Critical couplings of the tail (r − 1)²/r⁶ outside a hard core, from Birman–Schwinger traces

In the continuum in three dimensions, H = −∇² − g v(r) (ħ = 1, mass ½), with v(r) = (r − 1)²/r⁶ outside a hard core at r = 1, where the wavefunction vanishes. Bound states with ℓ = 3 appear at couplings g₁ < g₂ < …. Bound the first two from the sums Tₙ = Σⱼ gⱼ⁻ⁿ, then repeat for ℓ = 4 and for ℓ = 5.

Bounds are rounded outwards (lower ones down, upper ones up). Percentages come from the printed numbers.

At zero energy the decaying radial function is f/r⁴, with f″ − 6f′/r = −g v f and f(∞) = 1. It fits the core when the Jost function D(g) = f(1) vanishes. In f = Σ(−g)ⁿfₙ, with f₀ = 1, the step from v fₙ to fₙ₊₁ turns r^(−p) into r^(2−p)/((p − 2)(p + 5)). With D = Σ(−g)ⁿdₙ:

v f₀ = 1/r⁴ − 2/r⁵ + 1/r⁶
f₁ = 1/(18r²) − 1/(15r³) + 1/(44r⁴)
d₁ = 1/18 − 1/15 + 1/44 = 23/1980 ≈ 0.01161616
v f₁ = 1/(18r⁶) − 8/(45r⁷) + 419/(1980r⁸) − 37/(330r⁹) + 1/(44r¹⁰)
f₂ = 1/(792r⁴) − 2/(675r⁵) + 419/(154440r⁶) − 37/(32340r⁷) + 1/(5280r⁸)
d₂ = 1/792 − 2/675 + 419/154440 − 37/32340 + 1/5280 = 8777/151351200 ≈ 0.00005799095
d₃ ≈ 1.686643×10⁻⁷, d₄ ≈ 3.259983×10⁻¹⁰, d₅ ≈ 4.518542×10⁻¹³, d₆ ≈ 4.724348×10⁻¹⁶

Decimals are shown rounded, and later steps use unrounded values. D is the determinant Π(1 − g/gⱼ) of a positive kernel, so T₁ = d₁, T₂ = d₁T₁ − 2d₂, and so on by Newton's identities:

T₂ = 529/3920400 − 8777/75675600 = 11833/624323700 ≈ 0.00001895331
T₃ = 272159/1236160926000 − 201871/299675376000 + 16325887/32265048816000 ≈ 5.252539×10⁻⁸
T₄ ≈ 6.101434×10⁻¹⁰ − 1.0991204×10⁻⁹ + 1.9592319×10⁻⁹ − 1.3039932×10⁻⁹ ≈ 1.662617×10⁻¹⁰
T₅ ≈ 5.544954×10⁻¹³, T₆ ≈ 1.894047×10⁻¹⁵

Positivity means Tₙ^(−1/n) < g₁ < Tₙ₋₁/Tₙ. By Bonferroni's inequalities, the first zero of D cut off at order n is a lower bound for odd n and an upper one for even n. A validated node count gives 285.61 < g₁ < 285.62, and brackets give each printed bound's relative error, from the middle of that interval.

n | Tₙ^(−1/n) | Tₙ₋₁/Tₙ | zero at order n
1 | 86 (70%) | none | 86 (70%)
2 | 229 (20%) | 613 (115%) | none
3 | 267 (6.5%) | 361 (26%) | 148 (48%)
4 | 278.4 (2.5%) | 316 (11%) | none
5 | 282.6 (1.1%) | 300 (5.0%) | 212 (26%)
6 | 284.2 (0.50%) | 292.8 (2.5%) | none

Four traces also define a 2×2 Ritz problem, (T₁ − gT₂)(T₃ − gT₄) = (T₂ − gT₃)², or g² − 2385.439g + 639610.7 = 0. Its roots G₁ ≈ 307.864 and G₂ ≈ 2077.6 give g₁ ≤ 308, 1.4 times closer than T₃/T₄, and g₂ ≤ 2078. Taking G₂⁻⁴ ≈ 5.37×10⁻¹⁴ out of T₄ raises that trace's bound from 278.485 to g₁ ≥ 278.507, which removes 0.31% of its error. Taking G₁⁻³ ≈ 3.4271×10⁻⁸ out of T₃ gives g₂ ≥ 379, which is 28% below the node count's g₂ ≈ 523.28.

For ℓ = 4, the divisor is (p − 2)(p + 7):
v f₀ = 1/r⁴ − 2/r⁵ + 1/r⁶
f₁ = 1/(22r²) − 1/(18r³) + 1/(52r⁴)
d₁ = 1/22 − 1/18 + 1/52 = 47/5148 ≈ 0.009129759
v f₁ = 1/(22r⁶) − 29/(198r⁷) + 905/(5148r⁸) − 11/(117r⁹) + 1/(52r¹⁰)
f₂ = 1/(1144r⁴) − 29/(13860r⁵) + 181/(92664r⁶) − 11/(13104r⁷) + 1/(7072r⁸)
d₂ = 1/1144 − 29/13860 + 181/92664 − 11/13104 + 1/7072 = 8167/220540320 ≈ 0.00003703178
d₃ ≈ 8.985352×10⁻⁸, d₄ ≈ 1.480010×10⁻¹⁰
T₂ = 2209/26501904 − 8167/110270160 = 73237/7884316440 ≈ 9.288947×10⁻⁶
T₃ = 3442139/40588461033120 − 383849/1135341567360 + 170785/633568231296 ≈ 1.627519×10⁻⁸
T₄ ≈ 1.4858860×10⁻¹⁰ − 3.4398623×10⁻¹⁰ + 8.2034096×10⁻¹⁰ − 5.9200418×10⁻¹⁰ ≈ 3.293915×10⁻¹¹
Then g² − 3639.669g + 1516352 = 0, so 417 ≤ g₁ ≤ 480 and, from T₃, 517 ≤ g₂ ≤ 3160.

For ℓ = 5, the divisor is (p − 2)(p + 9):
v f₀ = 1/r⁴ − 2/r⁵ + 1/r⁶
f₁ = 1/(26r²) − 1/(21r³) + 1/(60r⁴)
d₁ = 1/26 − 1/21 + 1/60 = 41/5460 ≈ 0.007509158
v f₁ = 1/(26r⁶) − 34/(273r⁷) + 821/(5460r⁸) − 17/(210r⁹) + 1/(60r¹⁰)
f₂ = 1/(1560r⁴) − 17/(10920r⁵) + 821/(556920r⁶) − 17/(26460r⁷) + 1/(9120r⁸)
d₂ = 1/1560 − 17/10920 + 821/556920 − 17/26460 + 1/9120 = 22753/888844320 ≈ 0.00002559841
d₃ ≈ 5.315720×10⁻⁸, d₄ ≈ 7.609037×10⁻¹¹
T₂ = 1681/29811600 − 22753/444422160 = 18743/3610930050 ≈ 5.190629×10⁻⁶
T₃ ≈ 3.8977254×10⁻⁸ − 1.92222481×10⁻⁷ + 1.59471608×10⁻⁷ ≈ 6.226381×10⁻⁹
T₄ ≈ 4.6754877×10⁻¹¹ − 1.32871854×10⁻¹⁰ + 3.99165808×10⁻¹⁰ − 3.04361500×10⁻¹⁰ ≈ 8.687331×10⁻¹²
Then g² − 5204.150g + 3132423 = 0, so 582 ≤ g₁ ≤ 695 and, from T₄, 690 ≤ g₂ ≤ 4510.

In these two cases node counts give g₁ ≈ 434.43 and 615.80, and g₂ ≈ 715.42 and 940.39, so g₂/g₁ goes from 1.83 to 1.65 and 1.53. Bargmann's 1/T₁ now falls short of g₁ by 75% and 78%, and T₂^(−1/2) by 24% and 29%. These intervals don't order the second ℓ = 3 level and the first ℓ = 5 level, which the node count puts at g ≈ 523.28 and 615.80.